The monomer–dimer gas on a two-dimensional net with coordination 4

The infinite net has sites A, B and C in each cell (r₁,r₂). The bonds are A–B, A–B(−1,0), A–B(0,−1), A–C(−1,−1), B–C, C–C(0,1) and their translates, where a bare letter means cell 0. Dimers cover bonds, no two sharing a site, with activity z = 1. Bound the pressure p = lim (ln Z)/N per site.

Bounds are rounded outwards (lower ones down, upper ones up). Gaps and percentages come from the printed numbers.

By Heilmann–Lieb the matching polynomial's roots are real, with squares x ≤ 4(4 − 1) = 12. So p is the mean of g(x) = ½ ln(1 + x), whose derivatives alternate in sign. By Godsil, ⟨xᵏ⟩ counts closed walks of length 2k on the tree of self-avoiding paths.

From A or B, the paths of 1, 2, … steps number 4, 12, 36, 106, 298, and the closed walks of 2, 4, … steps 4, 4² + 4×3 = 28, 4³ + 2×4×12 + 4×3² + 36 = 232, then 2090 and 19788.
From C, the paths of 1, 2, … steps number 4, 12, 36, 104, 296, and the closed walks of 2, 4, … steps 4, 4² + 4×3 = 28, 4³ + 2×4×12 + 4×3² + 36 = 232, then 2088 and 19736.
With one ring of 4 bonds per cell, the mean first departs from that on the tree of all non-reversing paths at k = 4: 2092 − 8×1/3 = 6268/3.

For k = 0, 1, …, the moments mₖ = ⟨xᵏ⟩ begin 1, 4, 28, 232, 6268/3, 59312/3, 193284, 5800856/3. The means of (12 − x)xᵏ begin 8, 20, 104, 2084/3, 15904/3, 43964.

A Gauss, Radau or Lobatto rule replaces the spectrum by a few weighted nodes with the same moments up to order K, fixing none, one or both ends of x's range as nodes. The others are the roots of a polynomial that is orthogonal under the weight which vanishes at those ends. The rule integrates a Hermite interpolant of g, whose remainder has one sign, so rules with a node at 0 give lower bounds and the others upper bounds.
K = 1: Lobatto gives (2/3) g(0) + (1/3) g(12), so p ≥ 0.427.
   Gauss gives g(4), so p ≤ 0.805.
K = 2: Radau gives (3/7) g(0) + (4/7) g(7), so p ≥ 0.594.
   Radau gives (16/19) g(5/2) + (3/19) g(12) ≈ 0.5275 + 0.2025, so p ≤ 0.730.
K = 3: Lobatto gives (9/26) g(0) + (125/221) g(26/5) + (3/34) g(12) ≈ 0 + 0.516 + 0.113, so p ≥ 0.629.
   Gauss, from the roots of x² − 10x + 12, gives 0.6387 g(5 − √13) + 0.3613 g(5 + √13) ≈ 0.279 + 0.409, so p ≤ 0.688.
K = 4: Radau, from the roots of 27x² − 349x + 877, gives (237/877) g(0) + 0.48241 g(3.415) + 0.24735 g(9.511) ≈ 0 + 0.358 + 0.291, so p ≥ 0.649.
   Radau, from the roots of 81x² − 652x + 577, gives 0.5483 g(1.012) + 0.3980 g(7.037) + (237/4417) g(12) ≈ 0.192 + 0.415 + 0.069, so p ≤ 0.676.
K = 5: Lobatto, from the roots of 1731x² − 19002x + 38687, gives 0.2358 g(0) + 0.43947 g(2.700) + 0.29093 g(8.277) + 0.033769 g(12) ≈ 0 + 0.287 + 0.324 + 0.043, so p ≥ 0.654.
   Gauss, from the roots of 711x³ − 11214x² + 43331x − 24284, gives 0.4476 g(0.6725) + 0.3708 g(5.058) + 0.1816 g(10.04) ≈ 0.1151 + 0.3340 + 0.2181, so p ≤ 0.668.
K = 6: Radau, from the roots of 18213x³ − 339864x² + 1789947x − 2330774, gives 0.1981 g(0) + 0.37470 g(1.9465) + 0.287563 g(6.33337) + 0.139626 g(10.3806) ≈ 0 + 0.20245 + 0.28648 + 0.16978, so p ≥ 0.6587.
   Radau, from the roots of 5865x³ − 81231x² + 266697x − 120017, gives 0.39974 g(0.53330) + 0.356024 g(4.21634) + 0.222508 g(9.10049) + 0.02173 g(12) ≈ 0.08543 + 0.29404 + 0.25728 + 0.02787, so p ≤ 0.6647.

Gaps are relative to the last row's midpoint, p ≈ 0.661, and some odd K are skipped.
K | p ≥ | p ≤ | gap/p
6 | 0.6587 | 0.6647 | 0.91%
7 | 0.6599 | 0.6629 | 0.45%
8 | 0.6608 | 0.6623 | 0.23%
10 | 0.66131 | 0.66169 | 0.057%
12 | 0.661445 | 0.661544 | 0.015%
14 | 0.661478 | 0.661506 | 0.0042%
16 | 0.6614876 | 0.6614949 | 0.0011%
These rules and 16 exact moments took 3 s. The Mayer series begins 2 − 7 + 116/3 − 1567/6 ≈ −227.5, with growing terms. Over a range of z, K = 8 gives:
z | p ≥ | p ≤
1/4 | 0.300129 | 0.300140
1/2 | 0.46023 | 0.46042
1 | 0.6608 | 0.6623
2 | 0.8948 | 0.9017
4 | 1.153 | 1.174
10 | 1.517 | 1.574

The covered share of the sites is ρ = ⟨zx/(1 + zx)⟩. Its derivatives in x alternate too, and the rules without the top node are Padé approximants. These are the first few.
ρ ≤ 4z/(1 + 4z) = 0.8000
ρ ≥ 4z/(1 + 7z) = 0.5000
ρ ≤ (4z + 12z²)/(1 + 10z + 12z²) ≤ 0.6957
ρ ≥ (108z + 640z²)/(27 + 349z + 877z²) ≥ 0.5969
ρ ≤ (2844z + 24948z² + 24284z³)/(711 + 11214z + 43331z² + 24284z³) ≤ 0.6548
K = 16 gives 0.634784 ≤ ρ ≤ 0.634856. The Bethe approximation, which ignores rings, gives p ≈ 0.66136, and that lies 0.019% of p below the lower bound. As z → ∞, the upper rule for ½⟨ln x⟩ puts the entropy of close-packed dimers at most 0.3212 per site, where the Brègman–Kahn–Lovász bound ln(4!)/8 is 0.3973.